An acceptor in a spherical valence band under uniaxial strain

The Luttinger parameters are γ₁ = 1 and γ₂ = γ₃ = 0.3. With spin-3/2 matrices J, in effective atomic units, H = 0.875p² − 0.3(p·J)² + 0.25J_z² − 1/r. Enclose E, the lowest level with F_z = L_z + J_z = 5/2 and odd parity, in the 3D continuum.

Bounds are rounded outwards (lower ones down, upper ones up). Gaps and percentages come from the printed numbers.

The bands' inverse masses are 0.4 and 1.6. At p = 0 the states J_z = 3/2, 1/2, −1/2, −3/2 have energies 0.5625, 0.0625, 0.0625 and 0.5625, so the lowest edge is E₀ = 0.0625. The kinetic energy is ½p·Gp for a 12×12 matrix G, whose symmetric choice has eigenvalues −0.2 (×4), 1.3 (×6) and 2.5 (×2). The momenta commute, so 0.6iε_abc J_c can be added to G_ab for free, which makes them 0.4 (×10) and 4 (×2).

The kinetic energy is at least 0.2p², and the sector's lowest Coulomb level has n = 2, so E ≥ −1/(2·0.4·2²) + 0.0625 ≥ −0.25000. From above, the trial function r e^(−λr) with nℓ, m, spin = 2p, 1, 3/2 has ⟨H⟩ = 0.56λ² − 0.5λ + 0.5625, and λ = 0.45 gives E ≤ 0.4509.

To prove E ≥ ε, show that H − ε has no negative eigenvalue. For a share t of the kinetic energy, write H − ε = [t(p² + λ²)/2 − 1/r] + W. The bracket is diagonal in the Sturmians, which are Coulomb functions with the common exponent λ and ⟨1/r⟩ = 1. Its entries are tλn − 1, with n = radial nodes + ℓ + 1, so only the first few are negative. W is a sum of squares ‖Xψ‖². Projecting each Xψ on a few Sturmians can only lower it, and leaves a finite matrix (Bazley–Fox).

Take t = 0.39, λ = 0.99 and ε = −0.12862, so that W = ½p·(G − 0.39)p + diag(0.5000005, 0.0000005, 0.0000005, 0.5000005). Drop the last term, which is positive. Let c₁ to c₆ be ψ's coefficients on (nℓ, m, spin) = (2p, 1, 3/2), (3p, 1, 3/2), (4p, 1, 3/2), (4f, 3, −1/2), (4f, 2, 1/2), (4f, 1, 3/2). The bracket is nonnegative on all others, and on these it gives
  −0.2278c₁² + 0.1583c₂² + 0.5444c₃² + 0.5444c₄² + 0.5444c₅² + 0.5444c₆².
Projected on n ≤ 3, the term in p·(G − t)p adds
  0.6028(c₁ + 0.002737c₂ − 0.3145c₃ + 0.8534c₄ − 0.6968c₅ + 0.3816c₆)²
  + 0.004945(c₂ + (√10/5)c₃ − (12√3/73)c₄ + (12√2/73)c₅ − 0.1273c₆)²
  + 0.002475(c₃)²
  + 0.01353(c₄ − (20√6/133)c₅ + (12√5/133)c₆)²
  + 0.009658(c₅ − 0.1266c₆)²
  + 0.007940(c₆)².
The sum has the diagonal 0.375, 0.163, 0.608, 0.997, 0.849, 0.641. Eliminating c₆ down to c₁ gives the pivots 0.641, 0.808, 0.814, 0.573, 0.163, 0.0076. With no negative pivots, E ≥ −0.12862.

Now every square is projected on n ≤ N + 1 and ℓ ≤ max ℓ + 1. The upper bound is Rayleigh–Ritz's on n ≤ N, with its own λ, and both are checked in interval arithmetic.
N | max ℓ | functions | λ | t | lower | upper | gap/binding | seconds, given λ
2 | 1 | 1 | 0.75 | 0.38 | −0.045 | 0.46 | 11 | 0.08
3 | 2 | 2 | 0.6 | 0.39 | −0.017 | 0.46 | 11 | 0.09
4 | 3 | 6 | 0.55 | 0.38 | 0.003 | 0.0211 | 0.41 | 0.09
6 | 5 | 18 | 0.55 | 0.29 | 0.01764 | 0.01891 | 0.029 | 0.1
8 | 6 | 34 | 0.55 | 0.29 | 0.018384 | 0.01861 | 0.0051 | 0.1
11 | 7 | 74 | 0.55 | 0.29 | 0.018458 | 0.0184789 | 4.7e-4 | 0.1
15 | 8 | 122 | 0.55 | 0.29 | 0.0184695 | 0.0184757 | 1.4e-4 | 0.2
21 | 9 | 242 | 0.8 | 0.13 | 0.01847179 | 0.01847220 | 9.3e-6 | 0.3
29 | 11 | 442 | 1 | 0.088 | 0.018472080 | 0.018472097 | 3.9e-7 | 0.8
The binding energy obeys 0.044027903 ≤ E₀ − E ≤ 0.044027920, and relative gaps use its lower end. The earlier lower bounds fall short of the best upper one by 610% (heaviest mass) and 334% (the worked projection).

Keeping only the lowest angular momenta, at N = 15 and the same λ, with t searched afresh:
max ℓ | its weight in ψ at N = 29 (uncertified) | lower | upper
1 | 0.0108 | none found | 0.4509
3 | 0.9608 | 0.004 | 0.0208
5 | 0.0275 | 0.01814 | 0.018570

The best Ritz function's moments (uncertified), with the first trial's in brackets, are ⟨1/r⟩ ≈ 0.101 (0.225), ⟨r⟩ ≈ 11.7 (5.56), ⟨p²⟩ ≈ 0.163 (0.203), ⟨J_z⟩ ≈ −0.472 (1.50) and ⟨J_z²⟩ ≈ 0.276 (2.25).

Other levels, bounded the same way:
sector | level | lower | upper | level − E ≥ | ≤
F_z = 3/2, even | 1 | −0.28251 | −0.28228 | −0.30099 | −0.30075
F_z = 1/2, even | 1 | −0.639103 | −0.639018 | −0.657576 | −0.657490
F_z = 3/2, odd | 1 | −0.123290 | −0.123283 | −0.141763 | −0.141755

The sector's lowest level of H + gJ_z² is concave in g, and its slope is the mean ⟨J_z²⟩. So the chords between lower bounds at ±g and E ≤ 0.018472097 enclose that mean.
g | lower at g | lower at −g | mean ≥ | ≤
0.07 | 0.037194502 | −0.002549804 | 0.267 | 0.301
0.007 | 0.020394918 | 0.016531549 | 0.2746 | 0.2773
0.0008 | 0.018692679 | 0.018251250 | 0.27572 | 0.27606